Glauber dynamics of the Ising model with mixed couplings in a field on the square lattice with diagonals

Every site of the square lattice with diagonals (each site has 4 axial bonds and 4 diagonal bonds) has a spin + or −. A configuration's weight has a factor 2/3 per axial bond with equal spins, 5/4 per diagonal bond with equal spins and 3 per +. At rate 1 each site is redrawn given the rest. Bound the generator's least nonzero decay rate Δ, for all large periodic systems whose sides are multiples of 6 cells.

All bounds and ranges are rounded outwards (lower limits down, upper ones up).

Dobrushin's bound. A one-site difference between two coupled copies heals at rate 1. It spreads to a neighbour no faster than its influence, the total variation by which it changes that neighbour's law. So Δ ≥ 1 − Σ influence. Throughout, outside neighbours are treated as independent, even if shared or adjacent, which only adds cases. A site's law, as one neighbour (the partner) changes, with one row for each value of its odds:
other neighbours | odds +:− without the partner | P(+) if the partner is +, − | influence (decimals rounded up)
axial bond (largest only):
axial +++, diagonal ++++ | 625:288 | 625/1057, 625/817 | 0.1737
axial +++, diagonal +++− | 25:18 | 25/52, 25/37 | 375/1924
axial +++, diagonal ++−− | 8:9 | 16/43, 4/7 | 60/301
axial +++, diagonal +−−− | 128:225 | 256/931, 64/139 | 0.1855
axial ++−, diagonal ++−− | 2:1 | 4/7, 3/4 | 5/28
axial ++−, diagonal +−−− | 32:25 | 64/139, 48/73 | 0.1972
axial ++−, diagonal −−−− | 512:625 | 1024/2899, 768/1393 | 0.1982
axial +−−, diagonal −−−− | 1152:625 | 768/1393, 1728/2353 | 0.1831
diagonal bond (largest only):
axial ++++, diagonal +++ | 125:108 | 625/1057, 25/52 | 0.1106
axial ++++, diagonal ++− | 20:27 | 25/52, 16/43 | 243/2236
axial ++++, diagonal +−− | 64:135 | 16/43, 256/931 | 0.0972
axial +++−, diagonal ++− | 5:3 | 25/37, 4/7 | 27/259
axial +++−, diagonal +−− | 16:15 | 4/7, 64/139 | 108/973
axial +++−, diagonal −−− | 256:375 | 64/139, 1024/2899 | 0.1073
axial ++−−, diagonal +−− | 12:5 | 3/4, 48/73 | 27/292
axial ++−−, diagonal −−− | 192:125 | 48/73, 768/1393 | 0.1063
Here 1 − (4·60/301 + 4·108/973) is about −0.24, so it fails.

Pairs. Minus the generator is a sum H of projectors hₓ = 1 − (conditional average over site x), which commute unless adjacent, so H² ≥ H + Σ{h,h′} over bonds. Also {h,h′} ≥ −c(h + h′), with c the two sites' maximal correlation given the rest. The largest distinct values:
bond | their odds without each other | joint weights | c²
axial | 8:9, 8:9 | [[64,108], [108,81]] | 6480²/(172·189·172·189) = 3600/90601
diagonal | 16:15, 16:15 | [[256,192], [192,225]] | 20736²/(448·417·448·417) = 11664/946729
So the largest c on each bond equals the largest influence, and this gains nothing on Dobrushin.

Clusters. A semidefinite program shares the products in H² among the bonds and the connected sets of k sites, so that each set's Σb{h,h′} + Σah is ≥ 0 for every boundary. Then Δ ≥ 1 − Σa, summed over the sets that contain a site.
k | shapes | boundary cases | Δ ≥ (each a constant) | Δ ≥ (each a depends on the neighbours) | unknowns in the latter | seconds
2 | 2 | 420 | fails (≈ −0.24) | fails (≈ −0.054) | 80 | 0.2
3 | 4 | 15160 | fails (≈ −0.20) | fails (≈ −0.0074) | 512 | 49

Upper bound. Δ ≤ ⟨H²⟩/⟨H⟩ for any test function. Take Σεₓuₓ, with u = 1, −1 on +, − and ε changing sign across axial bonds only. With dₓ = hₓuₓ, the ratio is 1 + 2Σ_bonds Re(ε*ε′)⟨dd′⟩/Σ_sites |ε|²⟨d²⟩. Each average lies between its extremes over all boundary conditions of a surrounding patch:
patch | ⟨d²⟩ | ⟨dd′⟩ axial | ⟨dd′⟩ diagonal | Δ ≤
14 sites (0.1 s) | 0.32 to 0.848 | 0.058 to 0.145 | −0.0849 to −0.0176 | 0.644
20 sites (1 s) | 0.416 to 0.833 | 0.063 to 0.127 | −0.0802 to −0.0211 | 0.597
Per cell, the last is 1 + (−4·0.063 − 4·0.0211)/(0.833). So Δ ≤ 0.597, and none of these lower bounds is positive.